A lower bound worked in full for fluorophosphaethyne (FCP) with P–C–F at 105°, (4e, 3o)

The model geometry is linear, with these bond lengths in Å: C–P 1.55; C–F 1.27. From there the angle P–C–F is set to 105°. H is the Coulomb Hamiltonian of 4 electrons in the 3 natural orbitals of a ¹A′ CASSCF/cc-pVDZ solution, with 13 inner orbitals (12 a′, 1 a″) kept full.

Orbitals (Cs labels; main atomic weights):
1 (a″): F 2pπ
2 (a″): π(C–P); P 3p 68%, C 2p 30%
3 (a″): π*(C–P); C 2p 60%, P 3p 31%

With E_pq = Σ_σ a†_pσ a_qσ, and leaving out the constant energy of the nuclei and inner orbitals, H = Σ h_pq E_pq + ½ Σ (pq|rs)(E_pq E_rs − δ_qr E_ps). The integrals below, rounded to whole millihartrees (mEh), define this finite model, whose lower bounds say nothing about the continuum. Those not related to them by permutation symmetry are zero.
h₁₁ = −2103, h₂₂ = −1322, h₃₃ = −1134, h₁₂ = −18, h₁₃ = 74, h₂₃ = −139
(11|11) = 851, (22|22) = 398, (33|33) = 423, (11|22) = 277, (11|33) = 328, (22|33) = 385
(12|12) = 12, (13|13) = 34, (23|23) = 103
(11|12) = −54, (11|13) = −106, (11|23) = 83, (12|13) = 20, (12|22) = 14, (12|23) = 11, (12|33) = 17, (13|22) = 22, (13|23) = 8, (13|33) = 26, (22|23) = 2, (23|33) = 48

Enclose its lowest singlet energy E by a trial state and a certificate short enough to check.

Energy bounds are rounded outwards (lower ones down, upper ones up), and floors on eigenvalues are rounded down. Gaps come from the printed energies.

The determinant Φ with occupations |220⟩ has E₀ = 2h₁₁ + 2h₂₂ + (11|11) + (22|22) + 4(11|22) − 2(12|12) = −4517. These orthogonal functions have its spin:
E₃₂²Φ/2, with coupling to Φ (23|23) = 103, lies −2h₂₂ + 2h₃₃ − (22|22) + (33|33) − 4(11|22) + 4(11|33) + 2(12|12) − 2(13|13) = 561 above it
E₃₁²Φ/2, with coupling to Φ (13|13) = 34, lies −2h₁₁ + 2h₃₃ − (11|11) + (33|33) − 4(11|22) + 4(22|33) + 2(12|12) − 2(23|23) = 1760 above it
On Φ and these, H − E₀ has the lower triangle [0; 103, 561; 34, 12, 1760]. The coefficients 1, −0.18, −0.02 give E ≤ −4517 − 19.4732/1.0328 ≤ −4535.85. Full CI, which is numerically exact, gives E ≤ −4535.868, so the correlation energy E₀ − E is 18.868 mEh.

On 4 electrons, H is a sum over pairs of K = (h + h′)/3 + v, where h and h′ act on the pair's two electrons and v is their repulsion. A singlet has on average 3 singlet and 3 triplet pairs. Each costs at least K's lowest eigenvalue for its spin (the D condition). The normalized pair 11 has 2×(−2103)/3 + 851 = −551.0, and 12 has (−2103 − 1322)/3 + 277 ± 12. Here are K's blocks, as rounded lower triangles, each with a floor on its eigenvalues that was proved by exact elimination.
Singlet 11, 12, 13, 22, 23, 33: [−551.0; −84.9, −852.7; −115.0, 56.7, −717.0; 12.0, 11.3, 15.6, −483.3; 28.3, 57.7, 19.0, −62.7, −330.7; 34.0, 11.3, 71.7, 103.0, 2.4, −333.0] ≥ −887.1
Triplet 12, 13, 23: [−876.7; 16.7, −785.0; −35.7, 3.0, −536.7] ≥ −883.4
So E ≥ −3×887.1 − 3×883.4 = −5311.5, a gap of 4111% of the correlation energy.

Holes give the Q condition. The full shell has the Fock elements F₁₁ = −2103 + 851 + 2×277 − 12 + 2×328 − 34 = −88, F₂₂ = −1322 + 398 + 2×277 − 12 + 2×385 − 103 = 285, F₃₃ = −1134 + 423 + 2×328 − 34 + 2×385 − 103 = 578, F₁₂ = −32, F₁₃ = 27 and F₂₃ = 57, and the energy tr(h + F) = −3784. Its 2 holes have −F for h and the same repulsion, and form one singlet pair.
Singlet 11, 12, 13, 22, 23, 33: [1027.00; −31.11, 92.00; −188.09, 46.00, −128.00; 12.00, 65.05, 15.56, −172.00; 28.28, 6.00, 57.00, −77.78, −375.00; 34.00, 11.31, −1.41, 103.00, −12.73, −733.00] ≥ −751.87
So E ≥ −3784 − 751.87 = −4535.87, which is exact but for rounding, since any state of one pair is allowed.